Binary alloy on the ABC-stacked triangular lattice, with V₁, V₂, V₄ and W

The infinite ABC-stacked triangular lattice consists of the integer points (x, y, z) with x − y ≡ z mod 3, with metric R² = x² + xy + y² + 4z². Each site has an occupation n = 0 or 1, and H = Σ V nᵢnⱼ + Σ W nᵢnⱼnₖ, counting each pair once, with couplings labelled by symmetry class. A solute atom has n = 1, and a host atom n = 0. W acts on every image of the triangle (0,0,0), (1,1,0), (1,0,1) (6 per site).

class | R² | example | pairs per site
1 | 3 | (0,0,0) to (1,1,0) | 3
2 | 5 | (0,0,0) to (1,0,1) | 3
4 | 9 | (0,0,0) to (3,0,0) | 3

Bound the least energy per site E₀ at each concentration θ from 0 to 1, for (V₁, V₂, V₄, W) = (20, 9, 20, −3), (4, 1, 2, −1), (6, −5, 1, 2), (6, 4, 3, −1) and (−10, 1, 10, 4).

With spatial averages θ = ⟨n⟩, P = ⟨nᵢnⱼ⟩ and T = ⟨nᵢnⱼnₖ⟩, the energy per site is E = 3V₁P₁ + 3V₂P₂ + 3V₄P₄ + 6WT. An inequality that holds in every state of a small cluster can be averaged over all the cluster's symmetry images. That makes it a linear constraint on these moments in any configuration, periodic or not. Below, a, b, c, … are the values on a cluster's sites, in order, and brackets give the classes of their pairs. Coexisting domains of two structures attain the chord between their points (θ, E). Kanamori's method proves a chord to be E₀ by writing E minus the chord as a sum of nonnegative terms.

For (20, 9, 20, −3), E = 60P₁ + 27P₂ + 60P₄ − 18T. A search of periodic cells suggests these structures, with moments (θ, P₁, P₂, P₄, T):
I: the pure host; (0, 0, 0, 0, 0); E = 0
II: solute atoms only at (0,0,0), with periods (2,0,−1), (2,−2,1), (0,2,1) (4-site cell, space group R-3m); (1/4, 0, 0, 0, 0); E = 0
III: solute atoms only where 4x + 2y − z ≡ 0 mod 9 (3-site cell, space group C2/m); (1/3, 1/9, 0, 0, 0); E = 20/3
IV: solute atoms only where y ≡ 0 mod 2 (2-site cell, space group P2/m); (1/2, 1/6, 1/6, 1/6, 0); E = 49/2
V: host atoms only where 2x + y − 2z ≡ 0 mod 9 (3-site cell, space group C2/m); (2/3, 4/9, 4/9, 1/3, 1/3); E = 158/3
VI: host atoms only at (0,0,0), with periods (1,0,1), (3,−2,−1), (1,2,−1) (4-site cell, space group C2/m); (3/4, 1/2, 7/12, 1/2, 5/12); E = 273/4
VII: the pure solute; (1, 1, 1, 1, 1); E = 129

On the triangle a (0,0,0), b (1,1,0), c (1,0,1) [ab in class 1; abc in T], L₁ = ⟨ab(1−c)⟩ = P₁ − T ≥ 0.
Chord I–II is exact, as E = 18L₁ + 42P₁ + 27P₂ + 60P₄ ≥ 0.
On the centred triangle a (0,0,0), b (3,0,0), c (1,1,0), d (0,3,0) [ac, bc, cd in class 1; ab, ad, bd in 4], the integer N = a+b+c+d has ⟨N⟩ = 4θ and ⟨N²⟩ = 4θ + 6P₁ + 6P₄, so (N−1)(N−2) ≥ 0 gives L₂ = 1 − 4θ + 3P₁ + 3P₄ ≥ 0.
On the tetrahedron a (2,−1,0), b (0,0,0), c (1,1,0), d (1,0,1) [ab, ac, bc in 1; ad, bd, cd in 2; abd, acd, bcd in T], L₃ = ⟨abc(1−d) + (1−a)(1−b)(1−c)(1−d)⟩ = 1 − 4θ + 3P₁ + 3P₂ − 3T ≥ 0.
Chord II–III is exact, as E − (80θ − 20) = 14L₂ + 6L₃ + 9P₂ + 18P₄ ≥ 0.
On (0,0,0), (3,0,0), (0,3,0) [all pairs in class 4], (a+b+c−1)(a+b+c−2) ≥ 0 gives L₄ = 1 − 3θ + 3P₄ ≥ 0.
Chord III–IV is exact, as E − (107θ − 29) = 11L₂ + 9L₃ + 9L₄ + 9T ≥ 0.
On (0,0,0), (1,1,0), (1,0,1) [ab in 1; ac, bc in 2; abc in T], L₅ = ⟨(1−a)(1−b)(1−c)⟩ = 1 − 3θ + P₁ + 2P₂ − T ≥ 0.
On the sites of L₂, N = a+b+c+d has ⟨N⟩ = 4θ and ⟨N²⟩ = 4θ + 6P₁ + 6P₄, so (N−2)(N−3) ≥ 0 gives L₆ = 3 − 8θ + 3P₁ + 3P₄ ≥ 0.
Chord IV–V is exact, as E − (169θ − 60) = 3L₃ + 6L₄ + 9L₅ + 14L₆ ≥ 0.
On (0,0,0), (3,0,0) [in class 4], L₇ = ⟨(1−a)(1−b)⟩ = 1 − 2θ + P₄ ≥ 0.
Chord V–VI is exact, as E − (187θ − 72) = 3L₃ + 9L₅ + 14L₆ + 18L₇ ≥ 0.
On (0,0,0), (1,1,0) [in class 1], L₈ = ⟨(1−a)(1−b)⟩ = 1 − 2θ + P₁ ≥ 0.
Chord VI–VII is exact, as E − (243θ − 114) = 3L₃ + 9L₅ + 60L₇ + 42L₈ ≥ 0.

The formation energies E − 129θ are −129/4 (II), −109/3 (III), −40 (IV), −100/3 (V) and −57/2 (VI). A linear program at fixed θ also bounds E₀, starting from the range that the one-site moment leaves each term alone (Fréchet's inequalities). The table gives its bound at the θ of II, III, IV, V and VI as larger clusters are admitted, and the worst gap there, relative to the 10 by which IV beats a random arrangement with the same θ, which has E = 69/2.

θ | 1/4 | 1/3 | 1/2 | 2/3 | 3/4 | gap
each term alone (Fréchet) | −9/2 | −6 | −9 | 37 | 60 | 335%
plus L on ≤ 3 sites | 0 | 0 | 67/4 | 95/2 | 543/8 | 78%
plus L on ≤ 4 sites | 0 | 20/3 | 49/2 | 158/3 | 273/4 | 0

For (4, 1, 2, −1), E = 12P₁ + 3P₂ + 6P₄ − 6T. The candidates are:
I: θ = 0, E = 0
II: θ = 1/4, E = 0
VIII: solute atoms only where x + z ≡ 0 mod 2 (2-site cell, space group C2/m); (1/2, 1/6, 1/3, 1/6, 1/6); E = 3
IX: host atoms only where x + 2y − z ≡ 0 mod 9 (3-site cell, space group C2/m); (2/3, 4/9, 5/9, 1/3, 4/9); E = 19/3
VI: θ = 3/4, E = 33/4
VII: θ = 1, E = 15

Chord I–II is exact, as E = 6L₁ + 6P₁ + 3P₂ + 6P₄ ≥ 0.
Chord II–VIII is exact, as E − (12θ − 3) = 3L₁ + 2L₂ + L₃ ≥ 0.
Chord VIII–IX is exact, as E − (20θ − 7) = 3L₁ + L₃ + 2L₆ ≥ 0.
On (0,0,0), (1,1,0), (1,0,1) [ac, bc in class 2; abc in T], L₉ = ⟨c(1−a)(1−b)⟩ = θ − 2P₂ + T ≥ 0.
Chord IX–VI is exact, as E − (23θ − 9) = 3L₃ + L₆ + 3L₇ + 3L₉ ≥ 0.
Chord VI–VII is exact, as E − (27θ − 12) = 3L₃ + 6L₇ + 3L₈ + 3L₉ ≥ 0.
The formation energies E − 15θ are −15/4 (II), −9/2 (VIII), −11/3 (IX) and −3 (VI). At θ = 1/2 the linear program's bound, with Fréchet's inequalities always kept, drops from 3 to 11/4 without L₃. No other single L matters there.

For (6, −5, 1, 2), E = 18P₁ − 15P₂ + 3P₄ + 12T. The candidates are:
I: θ = 0, E = 0
X: solute atoms only at (0,0,0), with periods (1,0,1), (3,−2,−1), (1,2,−1) (4-site cell, space group C2/m); (1/4, 0, 1/12, 0, 0); E = −5/4
VIII: θ = 1/2, E = 1/2
XI: host atoms only where y ≡ 0 mod 3 (3-site cell, space group C2/m); (2/3, 1/3, 4/9, 2/3, 2/9); E = 4
XII: host atoms only at (0,0,0), with periods (2,0,−1), (2,−2,1), (0,2,1) (4-site cell, space group R-3m); (3/4, 1/2, 1/2, 1/2, 1/4); E = 6
VII: θ = 1, E = 18

On the tetrahedron a (2,−1,0), b (0,0,0), c (1,1,0), d (1,0,1) [ad, bd, cd in class 2; abd, acd, bcd in T], L₁₀ = ⟨abcd + d(1−a)(1−b)(1−c)⟩ = θ − 3P₂ + 3T ≥ 0.
Chord I–X is exact, as E + 5θ = 3L₁ + 5L₁₀ + 15P₁ + 3P₄ ≥ 0.
On the rhombus a (2,−1,0), b (0,0,0), c (3,0,0), d (1,1,0) [ab, ac, ad, bd, cd in 1; bc in 4], N = a+b+c+d has ⟨N⟩ = 4θ and ⟨N²⟩ = 4θ + 10P₁ + 2P₄, so (N−1)(N−2) ≥ 0 gives L₁₁ = 1 − 4θ + 5P₁ + P₄ ≥ 0.
Chord X–VIII is exact, as E − (7θ − 3) = 3L₁ + 5L₁₀ + 3L₁₁ ≥ 0.
On the sites of L₁₁, N = a+b+c+d has ⟨N⟩ = 4θ and ⟨N²⟩ = 4θ + 10P₁ + 2P₄, so (N−2)(N−3) ≥ 0 gives L₁₂ = 3 − 8θ + 5P₁ + P₄ ≥ 0.
Chord VIII–XI is exact, as E − (21θ − 10) = L₃ + 3L₉ + 4L₁₀ + 3L₁₂ ≥ 0.
Chord XI–XII is exact, as E − (24θ − 12) = 3L₈ + 3L₉ + 3L₁₀ + 3L₁₂ ≥ 0.
On (0,0,0), (1,0,1) [in class 2], L₁₃ = ⟨(1−a)(1−b)⟩ = 1 − 2θ + P₂ ≥ 0.
Chord XII–VII is exact, as E − (48θ − 30) = 3L₇ + 18L₈ + 12L₉ + 9L₁₃ ≥ 0.
The formation energies E − 18θ are −23/4 (X), −17/2 (VIII), −8 (XI) and −15/2 (XII). At θ = 1/2 the linear program's bound drops from 1/2 to −9/20 without L₁₀. No other single L matters there.

For (6, 4, 3, −1), E = 18P₁ + 12P₂ + 9P₄ − 6T. The candidates are:
I: θ = 0, E = 0
II: θ = 1/4, E = 0
III: θ = 1/3, E = 2
IV: θ = 1/2, E = 13/2
XII: θ = 3/4, E = 18
VII: θ = 1, E = 33

Chord I–II is exact, as E = 6L₁ + 12P₁ + 12P₂ + 9P₄ ≥ 0.
Chord II–III is exact, as E − (24θ − 6) = 3L₂ + 3L₃ + 3P₂ + 3T ≥ 0.
Chord III–IV is exact, as E − (27θ − 7) = 2L₂ + 4L₃ + L₄ + 6T ≥ 0.
Chord IV–XII is exact, as E − (46θ − 33/2) = 6L₅ + (11/4)L₆ + (3/4)L₁₂ ≥ 0.
Chord XII–VII is exact, as E − (60θ − 27) = 6L₅ + 9L₇ + 12L₈ ≥ 0.
The formation energies E − 33θ are −33/4 (II), −9 (III), −10 (IV) and −27/4 (XII).

For (−10, 1, 10, 4), E = −30P₁ + 3P₂ + 30P₄ + 24T. The candidates are:
I: θ = 0, E = 0
XIII: solute atoms only where x − 2y + z ≡ 0, 1 mod 5 (5-site cell, space group C2/m); (2/5, 4/15, 0, 2/15, 0); E = −4
XIV: solute atoms only where x + 2y + z ≡ 0, 1 mod 4 (4-site cell, space group C2/m); (1/2, 1/3, 1/12, 1/6, 0); E = −19/4
XV: host atoms only where x − 2y + z ≡ 0, 1 mod 5 (5-site cell, space group C2/m); (3/5, 7/15, 1/5, 1/3, 1/15); E = −9/5
XVI: host atoms only where 4x + 2y − z ≡ 0 mod 9 (3-site cell, space group C2/m); (2/3, 4/9, 1/3, 1/3, 1/9); E = 1/3
VII: θ = 1, E = 27

On the sites of L₂, N = a+b−c+d has ⟨N⟩ = 2θ and ⟨N²⟩ = 4θ − 6P₁ + 6P₄, so N(N−1) ≥ 0 gives L₁₄ = θ − 3P₁ + 3P₄ ≥ 0.
Chord I–XIII is exact, as E + 10θ = 10L₁₄ + 3P₂ + 24T ≥ 0.
On (0,0,0), (3,0,0), (1,1,0) [ac, bc in 1; ab in 4], (a+b−c)(a+b−c−1) ≥ 0 gives L₁₅ = θ − 2P₁ + P₄ ≥ 0.
On the octahedron a (2,0,−1), b (2,−1,0), c (0,0,0), d (3,0,0), e (1,1,0), f (1,0,1), add these lines, whose means follow the arrows:
  −(a + b + c + d + e + f) → −6θ
  be → P₁
  ab + ad + ae + bf + cf + ef → 6P₂
  cd → P₄
  −(abd + ade + bcf + cef) → −4T
Over 2⁶ states the least sum is −2, so L₁₆ = 2 − 6θ + P₁ + 6P₂ + P₄ − 4T ≥ 0.
Chord XIII–XIV is exact, as E − (−(15/2)θ − 1) = (19/2)L₁₄ + L₁₅ + (1/2)L₁₆ + 26T ≥ 0.
On the sites of L₂, N = a+b−c+d has ⟨N⟩ = 2θ and ⟨N²⟩ = 4θ − 6P₁ + 6P₄, so (N−1)(N−2) ≥ 0 gives L₁₇ = 1 − θ − 3P₁ + 3P₄ ≥ 0.
On a (0,1,−1), b (0,0,0), c (1,1,0), d (−1,2,0), e (1,0,1), f (−1,1,1), g (0,2,1), k (0,1,2), add:
  −(b + c + d + e + f + g) → −6θ
  −(bc + bd + cd + ef + eg + fg) → −6P₁
  −2(ab + ac + ad + ek + fk + gk) → −12P₂
  4(abc + abd + acd + efk + egk + fgk) + 3(bce + bdf + bef + cdg + ceg + dfg) → 42T
Over 2⁸ states the least sum is −6, so L₁₈ = 1 − θ − P₁ − 2P₂ + 7T ≥ 0.
Chord XIV–XV is exact, as E − ((59/2)θ − 39/2) = (23/4)L₅ + (3/2)L₁₅ + (19/2)L₁₇ + (17/4)L₁₈ ≥ 0.
Chord XV–XVI is exact, as E − (32θ − 21) = 4L₅ + 3L₁₃ + 10L₁₇ + 4L₁₈ ≥ 0.
On the sites of L₅, ⟨a(1−b)(1−c) + b(1−a)(1−c)⟩ = 2θ − 2P₁ − 2P₂ + 2T, so L₁₉ = θ − P₁ − P₂ + T ≥ 0.
Chord XVI–VII is exact, as E − (80θ − 53) = 24L₇ + 27L₁₃ + 2L₁₇ + 24L₁₉ ≥ 0.
The formation energies E − 27θ are −74/5 (XIII), −73/4 (XIV), −18 (XV) and −53/3 (XVI).

The searches whose results were kept took 0.5 s, with candidate clusters and inequalities already listed.